A trapped particle with a non-parabolic dispersion

(a) A particle on the line has the energy K + x², with ħ = 1 and K = 4p⁴ + p, where p is its momentum. Enclose its lowest level, written E₀.
(b) As in (a), with K = 4p⁴ + 2p.

Bounds are rounded outwards (lower ones down, upper ones up). Gaps and percentages come from the rounded numbers as printed.

(a) In momentum space the trap acts as the kinetic energy and K as the potential. Renaming p as x gives H = −d²/dx² + V. Here V = 4x⁴ + x.

For real W(x), integrating ‖ψ′ + Wψ‖² by parts gives H = A†A + U, with A = d/dx + W and U = V + W′ − W². As A†A ≥ 0, E₀ ≥ inf U, and a number lies under U if the difference can be written with no negative term.

With W = ax, U = 4x⁴ − a²x² + x + a, and inf U is largest near a = 1.41. For W = x,
  W′ = 1 and W² = x²
  U = 4x⁴ − x² + x + 1
  U − 1/2 = 4x⁴ − x² + x + 1/2 = (x + 1/2)²[4(x − 1/2)² + 1] ≥ 0
so E₀ ≥ 1/2 = 0.5.

With W = bx + a, U = 4x⁴ − b²x² + (1 − 2ab)x + b − a², and inf U is largest near a = 0.304 and b = 1.65. For W = 7x/4 + 1/4,
  W′ = 7/4 and W² = 49x²/16 + 7x/8 + 1/16
  U = 4x⁴ − 49x²/16 + x/8 + 27/16
  U − 1 = 4x⁴ − 49x²/16 + x/8 + 11/16 = 4(x² − 2/5)² + (11/80)(x + 5/11)² + 21/1100 ≥ 0
so E₀ ≥ 1.

Upper bound. The mean energy of any trial state is at least E₀. Take ψ = φ = e^(−5(x + 1/8)²/4), so that ψ′/φ = −5x/2 − 5/16. Averaging over the normalized φ², x is Gaussian with mean −1/8 and variance 1/5, so ⟨x⟩ = −1/8, ⟨x²⟩ = 69/320 and ⟨x⁴⟩ = 14233/102400. Then
  kinetic = ⟨25x²/4 + 25x/16 + 25/256⟩ = 345/256 − 25/128 + 25/256 = 5/4
  potential = ⟨4x⁴ + x⟩ = 14233/25600 − 1/8 = 11033/25600
and E₀ ≤ 5/4 + 11033/25600 = 43033/25600 < 1.681.

So 1.000 ≤ E₀ ≤ 1.681, a gap of 35% of the zero-point energy (1.93). Numerically (uncertified) E₀ ≈ 1.6311. On the same scale the lower bounds 0.500 and 1.000 miss it by 59% and 33%, and the upper by 2.6%.

(b) Here V = 4x⁴ + 2x.

With W = ax, U = 4x⁴ − a²x² + 2x + a, and inf U is largest near a = 1.26. For W = x,
  W′ = 1 and W² = x²
  U = 4x⁴ − x² + 2x + 1
  U + 1/16 = 4x⁴ − x² + 2x + 17/16 = 4(x² − 3/8)² + 2(x + 1/2)² ≥ 0
so E₀ ≥ −1/16 > −0.07.

With W = bx + a, U = 4x⁴ − b²x² + (2 − 2ab)x + b − a², and inf U is largest near a = 0.568 and b = 1.76. For W = 2x + 1/2,
  W′ = 2 and W² = 4x² + 2x + 1/4
  U = 4x⁴ − 4x² + 7/4
  U − 3/4 = 4x⁴ − 4x² + 1 = 4(x² − 1/2)² ≥ 0
so E₀ ≥ 3/4 = 0.75.

With W = kx² + bx + a, U = (4 − k²)x⁴ − 2bkx³ − (2ak + b²)x² + (−2ab + 2k + 2)x + b − a², and inf U is largest near a = 0.413, b = 1.50 and k = −0.653. For W = −5x²/6 + 4x/3 + 1/3,
  W′ = 4/3 − 5x/3 and W² = 25x⁴/36 − 20x³/9 + 11x²/9 + 8x/9 + 1/9
  U = 119x⁴/36 + 20x³/9 − 11x²/9 − 5x/9 + 11/9
  U − 1 = 119x⁴/36 + 20x³/9 − 11x²/9 − 5x/9 + 2/9 = (119/36)(x² + 40x/119 − 1/4)² + 163x²/2856 + 1/64 ≥ 0
so E₀ ≥ 1.

Upper bound. Take ψ = φ = e^(−5(x + 1/4)²/4), so that ψ′/φ = −5x/2 − 5/8. Averaging over the normalized φ², x is Gaussian with mean −1/4 and variance 1/5, so ⟨x⟩ = −1/4, ⟨x²⟩ = 21/80 and ⟨x⁴⟩ = 1273/6400. Then
  kinetic = ⟨25x²/4 + 25x/8 + 25/64⟩ = 105/64 − 25/32 + 25/64 = 5/4
  potential = ⟨4x⁴ + 2x⟩ = 1273/1600 − 1/2 = 473/1600
and E₀ ≤ 5/4 + 473/1600 = 2473/1600 < 1.55.

A more flexible state does better. Take ψ = (1 + x/2)φ with φ = e^(−(x + 1/2)²), so that ψ′/φ = −x² − 5x/2 − 1/2. Averaging over the normalized φ², x is Gaussian with mean −1/2 and variance 1/4, so ⟨x⟩ = −1/2, ⟨x²⟩ = 1/2, ⟨x³⟩ = −1/2, ⟨x⁴⟩ = 5/8, ⟨x⁵⟩ = −13/16 and ⟨x⁶⟩ = 19/16. Then
  norm = ⟨x²/4 + x + 1⟩ = 1/8 − 1/2 + 1 = 5/8
  kinetic = ⟨x⁴ + 5x³ + 29x²/4 + 5x/2 + 1/4⟩ = 5/8 − 5/2 + 29/8 − 5/4 + 1/4 = 3/4
  potential = ⟨x⁶ + 4x⁵ + 4x⁴ + x³/2 + 2x² + 2x⟩ = 19/16 − 13/4 + 5/2 − 1/4 + 1 − 1 = 3/16
and E₀ ≤ (3/4 + 3/16)/(5/8) = 3/2 = 1.5.

So 1.00 ≤ E₀ ≤ 1.50, a gap of 22% of the zero-point energy (2.23). Numerically (uncertified) E₀ ≈ 1.477. On the same scale the lower bounds −0.07, 0.75 and 1.00 miss it by 69%, 33% and 21%, and the upper bounds 1.55 and 1.50 by 3.3% and 1.0%.